A ring of 25 squares around 1/3 of a flux quantum

A B C D E F
G H I ○ J ·
K L M N O ·
P Q R S T ·
U V W X Y ·

A flux f = 1/3 threads the hole ○, and the lettered unit squares are field-free, with Neumann walls. Bound the lowest eigenvalue λ₁ of the continuum magnetic Laplacian.

Bounds, including those on the difference between two levels, are rounded outwards (lower ones down, upper ones up). Gaps and that difference come from the printed bounds.

For an upper bound, let ψ have constant modulus, and let its phase change only across the strips from the hole to the outside: D and J of length 1; GHI and NSX of length 3. They add like resistors, to Σ1/length = 8/3, so λ₁ ≤ (2π/3)²/(25×8/3) ≤ 0.0658.

From below, split ψ into its means on the squares and a remainder, which costs at least π². That gives 1/λ₁ ≤ 1/a + 1/π², where a is the lowest level of the squares' graph Laplacian, with the phase 2π/3 on MN, RS and WX. Less 0.0237, that matrix has these Gaussian pivots:

square | neighbours | diagonal | pivot
A | B G | 1.9763 | 1.976
B | A C H | 2.9763 | 2.470
C | B D I | 2.9763 | 2.571
D | C E | 1.9763 | 1.587
E | D F J | 2.9763 | 2.346
F | E | 0.9763 | 0.550
G | A H K | 2.9763 | 2.344
H | B G I L | 3.9763 | 2.820
I | C H M | 2.9763 | 1.868
J | E O | 1.9763 | 1.188
K | G L P | 2.9763 | 2.401
L | H K M Q | 3.9763 | 2.841
M | I L N R | 3.9763 | 2.790
N | M O S | 2.9763 | 2.618
O | J N T | 2.9763 | 1.758
P | K Q U | 2.9763 | 2.420
Q | L P R V | 3.9763 | 2.889
R | M Q S W | 3.9763 | 3.002
S | N R T X | 3.9763 | 3.029
T | O S Y | 2.9763 | 1.895
U | P V | 1.9763 | 1.435
V | Q U W | 2.9763 | 1.485
W | R V X | 2.9763 | 1.446
X | S W Y | 2.9763 | 1.360
Y | T X | 1.9763 | 0.00094

All 25 are positive, so a > 0.0237 and λ₁ ≥ 0.0236. On Crouzeix–Raviart triangles of diameter h:

h | edges | Liu's bound | linear Ritz | gap/Ritz | time
1 | 163 | 0.0259 | 0.0325 | 20% | 20 ms
1/2 | 626 | 0.0275 | 0.0302 | 8.9% | 50 ms
1/4 | 2452 | 0.0282 | 0.0294 | 4.1% | 0.1 s
1/8 | 9704 | 0.02859 | 0.02901 | 1.4% | 0.5 s

Given Liu's bound on a higher level, Lehmann–Goerisch with quartic elements encloses two.

f | graph bound | given | λ₁ | λ₂ | strips' bound
1/16 | 0.000984 | λ₃ ≥ 0.356 | 0.001205 to 0.001206 | 0.2728 to 0.2729 | 3π²/12800 ≤ 0.00232
1/8 | 0.00387 | λ₃ ≥ 0.371 | 0.004749 to 0.004751 | 0.2569 to 0.2570 | 3π²/3200 ≤ 0.00926
1/4 | 0.0144 | λ₃ ≥ 0.409 | 0.01773 to 0.01774 | 0.2186 to 0.2187 | 3π²/800 ≤ 0.0371
1/3 | 0.0236 | λ₃ ≥ 0.433 | 0.02879 to 0.02880 | 0.1951 to 0.1952 | π²/150 ≤ 0.0658
3/8 | 0.0280 | λ₃ ≥ 0.443 | 0.03407 to 0.03409 | 0.1854 to 0.1855 | 27π²/3200 ≤ 0.0833
7/16 | 0.0331 | λ₃ ≥ 0.454 | 0.04024 to 0.04025 | 0.1749 to 0.1750 | 147π²/12800 ≤ 0.114
1/2 | 0.0350 | λ₃ ≥ 0.458 | 0.04259 to 0.04261 | 0.1711 to 0.1712 | 3π²/200 ≤ 0.149

At f = 1/2 they avoid crossing by 0.128 to 0.129, and the lower quartic state has these probabilities, in percent and uncertified:

 4.7  4.0  2.5  0.6 <0.1 <0.1
 5.0  4.5  3.6    ○  0.7    ·
 5.5  5.2  4.5  3.7  2.6    ·
 6.0  5.7  5.2  4.5  4.0    ·
 6.2  6.0  5.5  5.1  4.7    ·